A two-dimensional donor with Rashba coupling, in an in-plane Zeeman field

In effective atomic units, H = ½p² + 1.5(σ_xp_y − σ_yp_x) − σ_x − 1/r, with Pauli matrices σ. Enclose E, the second level with even parity under x → −x combined with σ_x, in the 2D continuum.

Bounds are rounded outwards (lower ones down, upper ones up). Gaps and percentages come from the printed numbers.

Without the attraction, H₀ has the lowest band ½p² − √((1.5p_y − 1)² + (1.5p_x)²). At its minimum the spin lies along the field, and the energy is E₀ = −1.5²/2 − 1 = −2.125. Below, a label (m, spin) stands for its normalized projection on the mirror sector, so that m = 0 with ↑ has the spinor (|↑⟩ + |↓⟩)/√2.

Giving 0.15p² to the attraction puts its second level in this sector, n = 3/2, at −(2/9)/0.3. Then the band of H₀ − 0.15p² starts at −1.5²/1.4 − 1 = −73/28. Together, E ≥ −3.3479.

To prove E ≥ ε, show that H − ε has at most one negative eigenvalue. For a share t of the kinetic energy, write H − ε = [t(p² + λ²)/2 − 1/r] + W. The bracket is diagonal in the Sturmians, which are Coulomb functions with the common exponent λ and ⟨1/r⟩ = 1. Its entries are tλn − 1, with n = radial nodes + |m| + ½, so only the first few are negative. If W ≥ 0, then W ≥ WP(PWP)⁻¹PW for any projector P (Aronszajn), and with P on a few Sturmians that leaves a finite matrix.

Now P takes all Sturmians with n ≤ N. The upper bound is Rayleigh–Ritz's in the same shells, with its own λ, and both are checked in interval arithmetic.
N | functions | λ | t | lower | upper | gap/binding | seconds, given λ
3/2 | 4 | 2.3 | 0.22 | −3.03 | −1.2 | 4.9 | 0.009
5/2 | 9 | 2 | 0.182 | −2.75 | −2.05 | 1.9 | 0.01
9/2 | 25 | 2 | 0.13 | −2.554 | −2.429 | 0.33 | 0.01
13/2 | 49 | 2 | 0.117 | −2.512 | −2.486 | 0.069 | 0.02
19/2 | 100 | 2 | 0.114 | −2.50011 | −2.49828 | 0.0049 | 0.03
27/2 | 196 | 2 | 0.114 | −2.499241 | −2.499195 | 1.2e-4 | 0.07
39/2 | 400 | 2 | 0.114 | −2.49921993 | −2.49921978 | 4.0e-7 | 0.3
The binding energy obeys 0.37421978 ≤ E₀ − E ≤ 0.37421993, and relative gaps use its lower end. The earlier lower bound falls short of the best upper one by 227% (shared kinetic energy).

Keeping only the lowest angular momenta, at N = 27/2 and the same λ, with t searched afresh:
max abs(m) | its weight in ψ at N = 39/2 (uncertified) | lower | upper
0 | 0.0443 | −3.39 | −1.2
1 | 0.2186 | none found | −2.230
2 | 0.3791 | −2.68 | −2.36
3 | 0.2342 | −2.589 | −2.434
4 | 0.0890 | −2.530 | −2.480

The best Ritz function's moments (uncertified) are ⟨1/r⟩ ≈ 0.707, ⟨r⟩ ≈ 2.02, ⟨σ_xp_y − σ_yp_x⟩ ≈ −1.68 and ⟨σ_x⟩ ≈ 0.885.

Other levels, bounded the same way:
sector | level | lower | upper | level − E ≥ | ≤
odd mirror parity | 1 | −3.30360 | −3.30359 | −0.80439 | −0.80437
even mirror parity | 1 | −4.63396 | −4.63395 | −2.13475 | −2.13473

Varying the Zeeman field:
Zeeman field | E₀ | binding at least | at most
0 | −1.125 | 0.76619 | 0.76623
0.5 | −1.625 | 0.46849 | 0.46850
1 | −2.125 | 0.37421 | 0.37422
2 | −3.125 | 0.30989 | 0.30990
4 | −5.125 | 0.27116 | 0.27117